Anisotropic two-photon Rabi model with a Stark term: bounds on ⟨σz⟩

A doublet (σz = ±1, σ₊ = σ₋† = |↑⟩⟨↓|) couples to an untruncated oscillator a. In units of a's quantum,
H = a†a + 0.5σz + 0.25σz a†a + 0.25(a²σ₊ + a†²σ₋) + 0.6(a†²σ₊ + a²σ₋).
Enclose ⟨σz⟩ in the lowest of the states that H connects to |0,↓⟩ (no quanta).

Bounds are rounded outwards (lower ones down, upper ones up), and pivots are rounded down. Widths come from the printed numbers.

a²σ₊ annihilates |0,↓⟩, and a†²σ₊ and a†²σ₋ alternately generate |0,↓⟩, |2,↑⟩, |4,↓⟩, |6,↑⟩, |8,↓⟩, …. In this chain d(n) = ⟨n|H|n⟩ and β(n) = ⟨n−1|H|n⟩², counting sites from 0.
|4j,↓⟩: d(2j) = 4j − 0.5 − 0.25(4j) = 3j − 0.5, β(2j) = 0.0625(4j)(4j−1).
|4j+2,↑⟩: d(2j+1) = (4j+2) + 0.5 + 0.25(4j+2) = 5j + 3, β(2j+1) = 0.36(4j+2)(4j+1).
Thus d = −0.5, 3, 2.5, 8, 5.5, 13, 8.5, 18, … and β = 0, 0.72, 0.75, 10.8, 3.5, 32.4, 8.25, 65.52, ….

The lowest state is a trial state for H + εσz, whose lowest level therefore obeys E(ε) ≤ E(0) + ε⟨σz⟩. So E(0) is needed from above, and E(±ε) from below. The state ψ = (200, −51, 24, −10, 5, −2, 1) has Σψ² = 43307 and Σdψ² = −20000 + 7803 + 1440 + 800 + 137.5 + 52 + 8.5 = −9759, and the links subtract 2(10200√0.72 + 1224√0.75 + 240√10.8 + 50√3.5 + 10√32.4 + 2√8.25) ≥ 21319.8, so ⟨H⟩ ≤ (−9759 − 21319.8)/43307 ≤ −0.7176. Its own value of σz, (−40000 + 2601 − 576 + 100 − 25 + 4 − 1)/43307 ≈ −0.875, is no bound.

For ε = 0.05, d(2j) = 3j − 0.55 and d(2j+1) = 5j + 3.05. For any weight q > 0, a link can lower the energy by at most qψ(n)² + (β/q)ψ(n−1)², by a completed square. So H ≥ diag R, with R(n) = d(n) − q(n) − β(n+1)/q(n+1) and q(0) = 0. The weights q(2j) = 0.25(4j) and q(2j+1) = 0.9(4j+2) give
R(2j) = 3j − 0.55 − 0.25(4j) − 0.4(4j+1) = 0.4j − 0.95,
R(2j+1) = 5j + 3.05 − 0.9(4j+2) − 0.25(4j+3) = 0.4j + 0.5.
Beyond site 6, R(n) ≥ R(8) = 0.65 ≥ x = −0.7618, so there the pivots of H − x, eliminated inwards by p(n) = d(n) − x − β(n+1)/p(n+1), are at least q(n). From q(7) = 12.6, rounding down:
p(6): 9.2118 − 65.52/12.6 → 4.0118
p(5): 13.8118 − 8.25/4.0118 → 11.7553
p(4): 6.2118 − 32.4/11.7553 → 3.4555
p(3): 8.8118 − 3.5/3.4555 → 7.7989
p(2): 3.2118 − 10.8/7.7989 → 1.8269
p(1): 3.8118 − 0.75/1.8269 → 3.4012
p(0): 0.2118 − 0.72/3.4012 → 0.0001
All are positive, so E(0.05) ≥ −0.7618.

For ε = −0.05, d(2j) = 3j − 0.45 and d(2j+1) = 5j + 2.95. The same q gives R(2j) = 0.4j − 0.85 and R(2j+1) = 0.4j + 0.4. Beyond site 6, R(n) ≥ R(8) = 0.75 ≥ x = −0.6745, and from q(7) = 12.6:
p(6): 9.2245 − 65.52/12.6 → 4.0245
p(5): 13.6245 − 8.25/4.0245 → 11.5745
p(4): 6.2245 − 32.4/11.5745 → 3.4252
p(3): 8.6245 − 3.5/3.4252 → 7.6026
p(2): 3.2245 − 10.8/7.6026 → 1.8039
p(1): 3.6245 − 0.75/1.8039 → 3.2087
p(0): 0.2245 − 0.72/3.2087 → 0.0001
So E(−0.05) ≥ −0.6745.

Hence ⟨σz⟩ ≥ (−0.7618 + 0.7176)/0.05 = −0.884 and ⟨σz⟩ ≤ (−0.7176 + 0.6745)/0.05 = −0.862. With more digits in the energies:
last site kept | ε | lower | upper | width/range of σz
3 | ±0.1 | −0.92 | −0.81 | 0.055
3 | ±0.01 | −1.30 | −0.43 | 0.44
3 | ±0.001 | −5.18 | 3.44 | 4.3
6 | ±0.1 | −0.882 | −0.863 | 0.0095
6 | ±0.01 | −0.891 | −0.855 | 0.018
6 | ±0.001 | −1.05 | −0.70 | 0.18
17 | ±0.1 | −0.880 | −0.865 | 0.0075
17 | ±0.01 | −0.8740 | −0.8725 | 7.5e-4
17 | ±0.001 | −0.87329 | −0.87314 | 7.5e-5

The curvature −E″(0) ≈ 0.14 adds about 0.14|ε| to the width at small ε, while errors in the energies are divided by |ε|. From the row with last site 17 and ε = ±0.001, −0.87329 ≤ ⟨σz⟩ ≤ −0.87314.